A donor near a hard surface in a strong magnetic field

A unit charge sits at the origin, and the electron is kept to 0.5 < z by a hard wall, with no image forces. In effective atomic units the nonrelativistic electron has H = ½(p + A)² − 50 − 1/r, with A = 50(−y, x, 0), so B = 100, and the lowest Landau level is at 0. In the 3D continuum, enclose E, the lowest level with L_z = −1.

Bounds, including those on constants and percentages, are rounded outwards (lower ones down, upper ones up), as are the least and greatest depths; even an exact value may get a small safety margin. Gaps and percentages come from the printed numbers.

Since 1/r ≤ 1/z, one-dimensional hydrogen gives E ≥ −1/2.

The Landau level n costs 100n. Let Vₙ(z) be the attraction's element between levels 0 and n. A unit charge at the origin has V₀ = √50·[(1 − 2ζ²)g + 2ζ]/2, with ζ = √50·|z| and g = √π exp(ζ²) erfc ζ. That peaks at ½√(50π) ≤ 6.27, where (Vₙ/V₀)² = 1/8, 3/64 and 25/1024 for n = 1, 2, 3, and falls as 1/|z| − 0.02/|z|³. On n ≥ 1, a computed matrix norm gives 1/r ≤ 0.73n√B, so the attraction uses at most 0.73/√100 ≤ 0.074 of those levels' cost. Completing the square on them puts E between the lowest levels of the 1D wells V₀ and
  W = V₀ + Y/0.926,  Y = Σ Vₙχₙ over all n ≥ 1.
Freezing z gives χₙ = Vₙ/(100n), and Schur's test allows the smoothed χₙ = (100n + ½p_z²)⁻¹Vₙ, taken on the whole line. The table's Y is summed from unrounded Vₙ.
z | axial attraction | V₀ | V₁ | V₂ | frozen Y | smoothed Y
0.5 | 2.00 | 1.86 | 0.0837 | 0.0088 | 7.0e-5 | 8.6e-5
0.55 | 1.82 | 1.71 | 0.0658 | 0.0060 | 4.3e-5 | 5.2e-5
0.6 | 1.67 | 1.58 | 0.0526 | 0.0042 | 2.8e-5 | 3.2e-5
0.7 | 1.43 | 1.37 | 0.0349 | 0.0022 | 1.2e-5 | 1.4e-5
0.9 | 1.11 | 1.09 | 0.0175 | 7.0e-4 | 3.1e-6 | 3.3e-6
1.5 | 0.667 | 0.661 | 0.00403 | 6.3e-5 | 1.6e-7 | 1.7e-7
4.5 | 0.222 | 0.222 | 1.55e-4 | 2.8e-7 | 2.4e-10 | 2.4e-10

The nodes of u″ = −q²u, q² = 2(depth + ε), count the levels below ε. Take ε = −0.279 with the frozen W's greatest depth in each step, and ε = −0.209 with V₀'s least. Start from u(0.5) = 0, and carry q and u′/u unrounded.
z | greatest | q | final u′/u | least | q | final u′/u
0.5 to 0.9 | 1.87 | 1.78 | 2.06 | 1.08 | 1.32 | 2.26
0.9 to 1.1 | 1.09 | 1.27 | 1.22 | 0.892 | 1.17 | 1.36
1.1 to 1.3 | 0.896 | 1.11 | 0.774 | 0.76 | 1.05 | 0.890
1.3 to 1.6 | 0.763 | 0.984 | 0.383 | 0.618 | 0.904 | 0.501
1.6 to 1.8 | 0.621 | 0.827 | 0.228 | 0.551 | 0.827 | 0.330
1.8 to 2 | 0.553 | 0.740 | 0.112 | 0.496 | 0.758 | 0.201
2 to 2.2 | 0.499 | 0.663 | 0.0230 | 0.451 | 0.696 | 0.0991
2.2 to 2.4 | 0.454 | 0.592 | −0.0471 | 0.414 | 0.640 | 0.0163
2.4 to 2.8 | 0.416 | 0.523 | −0.161 | 0.355 | 0.540 | −0.102
2.8 to 3.1 | 0.357 | 0.395 | −0.219 | 0.321 | 0.473 | −0.175
3.1 to 3.4 | 0.323 | 0.297 | −0.263 | 0.293 | 0.410 | −0.238
3.4 to 4 | 0.294 | 0.173 | −0.334 | 0.249 | 0.283 | −0.335
4 to 4.7 | 0.251 | 0.237i | −0.384 | 0.212 | 0.0775 | −0.442
4.7 to 5.8 | 0.213 | 0.363i | −0.411 | 0.171 | 0.276i | −0.685
Beyond 5.8 the depths 0.173 and 0 add a node if u′/u < −0.460 and −0.647. With 0 and 1 nodes, −0.279 ≤ E ≤ −0.209.

With fine steps, and χ₁ to χ_N smoothed and used in the trial f(z)(|0⟩ + Σχₙ|n⟩):
N | lower | upper | gap/binding | seconds
0 | −0.242307 | −0.242275 | 0.013% | 0.09
1 | −0.242307 | −0.242275 | 0.013% | 0.1
Relative gaps use the electron's binding energy at the best upper bound, 0.242275. The adiabatic approximation, which keeps V₀ alone, has its level between −0.242307 and −0.242275. So the fine steps account for a gap of at most 0.014%, and that approximation misses at most 0.014% of the binding. The binding energy is overstated 2.1 times by 1/r ≤ 1/z.

The adiabatic state has ⟨V₀⟩ ≈ 0.388, ⟨z⟩ ≈ 3.1 and √⟨z²⟩ ≈ 3.44 (uncertified), and rms distance from the axis √(4/100) ≈ 0.200.

Varying the wall's z:
wall's z | lower | upper
1 | −0.179732 | −0.179709
0 | −0.44293 | −0.44282
−0.2 | −0.79082 | −0.79039
−0.5 | −1.8011 | −1.7998
−1 | −2.5066 | −2.5053
−2 | −2.6331 | −2.6318